The saturation field of the Hubbard model on the kagome lattice

Spin-½ electrons move on an infinite two-dimensional lattice with sites A, B and C in each cell. Each cell's bonds, with the far end's cell offset in brackets, are A–B, A–C, B–C, B–A(1,0), C–A(0,1), B–C(1,−1). Each site has four bonds.

  H = −Σ_bonds t T_ij + Σ_sites U d_i,

with T_ij = Σ_σ (c†_iσ c_jσ + h.c.), n_i = n_i↑ + n_i↓ and d_i = n_i↑ n_i↓. Here t = 1 and U = 10. There is n = 1 electron per site. A field adds −ω times the total Sᶻ. What is the least ω = ω_c at which the state with all spins up is a ground state?

Bounds are rounded outwards (lower ones down, upper ones up), and Lanczos's values of Δ up. Percentages come from the printed bounds.

A lower bound on ω_c. The polarized state cannot hop, and is an eigenstate of H with energy 0 per site. If one flipped spin changes H by Δ, a dilute gas of them wins for ω < −Δ. Apply S⁻_A − S⁻_B, summed over the cells R with phase exp(ik·R) at k = (0, π). Lanczos's recursion from this state has the diagonal elements 0, 10, 10, 10, 10 and squared couplings 12, 10, 271/30, 73559/8130. Two vectors give Δ = 5 − √(25 + 12) ≤ −1.0827, and further ones −1.1681, −1.1752 and −1.1758.
A larger basis has every configuration, up to translation, that H reaches in a few steps from a flip within one site. With 135 of them, the lowest Δ is about −1.174 at k = (0, 0), −1.175 at (0, π/2), −1.176 at (0, π), −1.175 at (π/3, −π/3), −1.176 at (2π/3, −2π/3), −1.175 at (2π/3, 2π/3) and −1.176 at (π, π/2). At k = (2π/3, −2π/3) the proved bounds are:
steps | configurations | ω_c is at least
1 | 15 | 1.1072
2 | 39 | 1.1700
3 | 81 | 1.1759
4 | 135 | 1.1760
Going on to 885 configurations adds nothing at this precision.
The flip can also fall apart. A hole at k = (0, 0) changes H by at most −2.0000, and a distant down electron at k = (0, 0) by at most 6.0000, which together prove nothing.

An upper bound. Spread the terms of one cell of H − ωSᶻ − μ Σ n_i over equivalent places in a cluster operator h. The whole is then a positive sum of symmetric copies of h, so if all spins up is lowest in each, it is an exact ground state. The table has the least ω for which this was proved, with each type of term's total shared equally and with the shares optimized. All sites are equivalent. Sites are named by position, so B10 is site B of cell (1,0).
row | sites | bonds | equal weights | optimized | excess over 1.176 | seconds
(a) | A00 B00 | 1 | 4.434 | 4.434 | 277% | <0.1
(b) | A00 B00 C00 | 3 | 2.151 | 2.151 | 83% | <0.1
(c) | A00 B00 C00 A01 | 4 | 2.828 | 1.939 | 65% | 0.1
(d) | A01 B01 C01 C10 A11 | 6 | 2.531 | 1.627 | 38% | 0.2
(e) | A01 B01 C01 A02 C10 A11 | 7 | 2.731 | 1.574 | 34% | 1
(f) | A01 B01 C01 A10 B10 C10 A11 | 9 | 2.443 | 1.470 | 25% | 3

Row (a), with sites numbered from 1 as listed, has bonds 12. At ω = 4.44 and μ = 1.784, take
  h = −6 T_12 + 30(d_1 + d_2)/2 − 5.352(n_1 + n_2)/2 − 13.32(Sᶻ_1 + Sᶻ_2)/2.
All spins up has −12.012. With Sᶻ lower by ½, 1, 3/2, … the lowest levels exceed that by about 0.006, 0.009, 6.67, 13.32. So ω_c ≤ 4.44. The table's 4.434 has a separate certificate, not shown, with less rounded coefficients.

Row (b) has bonds 12 13 23. At ω = 2.16 and μ = 2.779, take
  h = −6(T_12 + T_13 + T_23)/3 + 30(d_1 + d_2 + d_3)/3 − 8.337(n_1 + n_2 + n_3)/3 − 6.48(Sᶻ_1 + Sᶻ_2 + Sᶻ_3)/3.
All spins up has −11.577. The levels exceed that by about 1.86, 0.01, 0.02, 2.17, 6.18, 6.48. So ω_c ≤ 2.16. The table's 2.151 has a separate certificate.

Row (d) has bonds 12 13 23 24 25 45. At ω = 1.63 and μ = 3.758, take
  h = −4.708(T_12 + T_23 + T_24 + T_25)/4 − 1.292(T_13 + T_45)/2 + 11.676(d_1 + d_3 + d_4 + d_5)/4 + 18.324 d_2 − 3.094(n_1 + n_3 + n_4 + n_5)/4 − 8.18 n_2 − 3.011(Sᶻ_1 + Sᶻ_3 + Sᶻ_4 + Sᶻ_5)/4 − 1.879 Sᶻ_2.
All spins up has −13.719. The levels exceed that by about 0.50, 0.002, 0.17, 0.04, 0.07, 0.85, 1.46, 1.84, 4.64, 4.89. So ω_c ≤ 1.63. The table's 1.627 has a separate certificate.

Row (e) has bonds 12 13 23 25 26 34 56. At ω = 1.58 and μ = 4.449, take
  h = −1.142 T_12 − 0.796 T_13 − 1.327 T_23 − 1.974(T_25 + T_26)/2 − 0.27 T_34 − 0.491 T_56 + 2.886 d_1 + 16.827 d_2 + 6.025 d_3 − 0.045 d_4 + 4.307(d_5 + d_6)/2 − 1.117 n_1 − 7.855 n_2 − 2.699 n_3 + 0.014 n_4 − 1.69(n_5 + n_6)/2 − 0.762 Sᶻ_1 − 1.731 Sᶻ_2 − 0.958 Sᶻ_3 − 0.111 Sᶻ_4 − 1.178(Sᶻ_5 + Sᶻ_6)/2.
All spins up has −15.717. The levels exceed that by about 0.001, 0.003, 0.005, 0.02, 0.08, 0.14, 0.59, 0.79, 1.77, 1.90, 4.61, 4.74. So ω_c ≤ 1.58. The table's 1.574 has a separate certificate.

Row (f) is best, and equal weights reach only 2.151. Result: 1.176 ≤ ω_c ≤ 1.47. So no larger complex can lie more than 0.294 per flip below the best of the trial states. The upper bound comes from row (f), by a separate certificate that is not shown.